Magnetization steps of spins 1 on a polyhedron of 8 quadrilaterals and 4 pentagons

All 16 sites have spin s = 1. H = Σ J Sᵢ·Sⱼ over 26 bonds:
J = 1 on the path 1–2–…–16, 1–4, 1–10, 2–8, 3–6, 4–11, 5–12, 6–14, 7–15, 9–15, 10–16, 13–16
Bound the lowest energy E(S) of each total spin. With M the total Sᶻ, which M are provably the ground state's in H − hM?

Bounds on E(S) are rounded outwards (lower ones down, upper ones up), and the largest ε is rounded up. Gaps come from the printed bounds.

The polarized state has E(16) = 26×1 = 26. A magnon Σ uᵢS⁻ᵢ lowers this by ε if εuᵢ = Σⱼ J sⱼ(uᵢ − uⱼ). Here Σⱼ J sⱼ is 3 on {1,2,3,5,7,8,9,11,12,13,14,16} and 4 on {4,6,10,15}, which leads to ε(ε − 1)²(ε − 2)(ε − 3)³(ε − 4)³(ε − 5)(ε − 6)(ε² − 7ε + 8)(ε² − 9ε + 16) = 0. The largest ε is the top root of ε² − 9ε + 16, just under 6.5616. With each spin split into 2s spins 1/2, magnons are bosons whose hard cores and SᶻSᶻ repulsion (J > 0) only raise the energy, so E(16 − k) ≥ 26 − 6.5616k, and ε is the saturation field.

For S = 4, split H − (2/3)M into solvable pieces, whose minima add up to a lower bound. S(A) sums the spins on the sites A, and a ⊗ b → c gives the sizes of two spins and of their sum. M′ is a piece's own M:
  (1/6) S₁·S₂ − (1/6)M′ is least at 1 ⊗ 1 → 0: (1/6)×(−2) − (1/6)×0 = −1/3; likewise S₂·S₃, S₅·S₁₂, S₇·S₈, S₈·S₉, S₁₁·S₁₂, S₁₃·S₁₄ and S₁₃·S₁₆
  (1/6) S₁·S₁₀ − (1/6)M′ is least at 1 ⊗ 1 → 0: (1/6)×(−2) − (1/6)×0 = −1/3; likewise S₃·S₆, S₅·S₆, S₆·S₇, S₆·S₁₄, S₉·S₁₀, S₁₀·S₁₁ and S₁₀·S₁₆
  (1/2) S₂·S(1,3,8) is least at 1 ⊗ 3 → 2: (1/2)×(−4) = −2; likewise S₈·S(2,7,9), S₁₂·S(5,11,13) and S₁₃·S(12,14,16)
  (2/3) S₄·S(1,3,5,11) is least at 1 ⊗ 4 → 3: (2/3)×(−5) = −10/3; likewise S₁₅·S(7,9,14,16)
  (5/6) S₆·S(3,5,7,14) is least at 1 ⊗ 4 → 3: (5/6)×(−5) = −25/6; likewise S₁₀·S(1,9,11,16)
  (1/3) S(1,3)·S(2,4) − (1/3)M′ is least at 2 ⊗ 2 → 0: (1/3)×(−6) − (1/3)×0 = −2; likewise S(4,12)·S(5,11), S(7,9)·S(8,15) and S(13,15)·S(14,16)
Bonds in several pieces get their full J: 1/2 + 1/3 + 1/6 = 1 on 1–2; 2/3 + 1/3 = 1 on 1–4; 5/6 + 1/6 = 1 on 1–10; 2×1/2 = 1 on 2–8 (and bonds equivalent by symmetry). The pieces' fields total 1/3 + 2×1/6 = 2/3 on 1, 2, 3, 5, 7, 8, 9, 11, 12, 13, 14, 16; 2×1/3 = 2/3 on 4, 15; 4×1/6 = 2/3 on 6, 10. The sum is −8×1/3 − 8×1/3 − 4×2 − 2×10/3 − 2×25/6 − 4×2 = −109/3, so at M = S, E(S) ≥ −109/3 + (2/3)S.

A moment bound minimizes ⟨H⟩ requiring only ⟨O†O⟩ ≥ 0 for spin polynomials O of a given degree, and that S² acts as S(S+1) in the moments used. From degree 2 it also uses two facts about a sector's lowest state: ⟨[H, Sᵢ·Sⱼ×Sₖ]⟩ = 0, and ⟨[O, [H, O]]⟩ ≥ 0 for O = Σ c Sᵢ·Sⱼ. At S = 4 the sizes are 24 (<0.1 s) and 1038 (3 s) moments. Certified bounds on E(S), with the pieces retuned for each S:
S | multiplets | magnons ≥ | pieces ≥ | degree 1 ≥ | degree 2 ≥ | trial ≤
15 | 15 | 19.438 | 19.000 | −1.667 | 19.167 | 19.439
14 | 120 | 12.876 | 12.000 | −7.290 | 12.823 | 13.211
13 | 664 | 6.315 | 5.333 | −12.535 | 6.958 | 7.455
12 | 2820 | −0.247 | −0.667 | −17.402 | 1.559 | 2.160
11 | 9708 | −6.808 | −6.667 | −21.893 | −3.396 | −2.672
10 | 28,000 | −13.370 | −12.400 | −26.007 | −7.926 | −7.048
9 | 69,120 | −19.932 | −18.000 | −29.746 | −12.043 | −10.991
8 | 148,122 | −26.493 | −22.000 | −33.110 | −15.754 | −14.543
7 | 278,070 | −33.055 | −26.000 | −36.099 | −19.060 | −17.748
6 | 459,576 | −39.616 | −30.000 | −38.714 | −21.959 | −20.600
5 | 669,240 | −46.178 | −33.000 | −40.955 | −24.439 | −23.129
4 | 854,880 | −52.740 | −33.667 | −42.822 | −26.475 | −25.372
3 | 945,504 | −59.301 | −34.000 | −44.316 | −28.055 | −27.127
2 | 877,320 | −65.863 | −34.000 | −45.388 | −29.160 | −28.565
1 | 625,992 | −72.424 | −34.000 | −45.752 | −29.720 | −29.039
0 | 227,475 | −78.986 | −34.000 | −44.822 | −29.592 | −29.131

Relative to the spectrum's width, about 26 + 29.131 = 55.131, the worst gaps to the trial energies are 90% for magnons (at S = 0), 18% for pieces (at S = 5), 38% for degree 1 (at S = 15) and 2.5% for degree 2 (at S = 6).

M = S is lowest wherever its trial energy − hS is below the lower bound − hS′ of every other spin S′. That proves no step below saturation.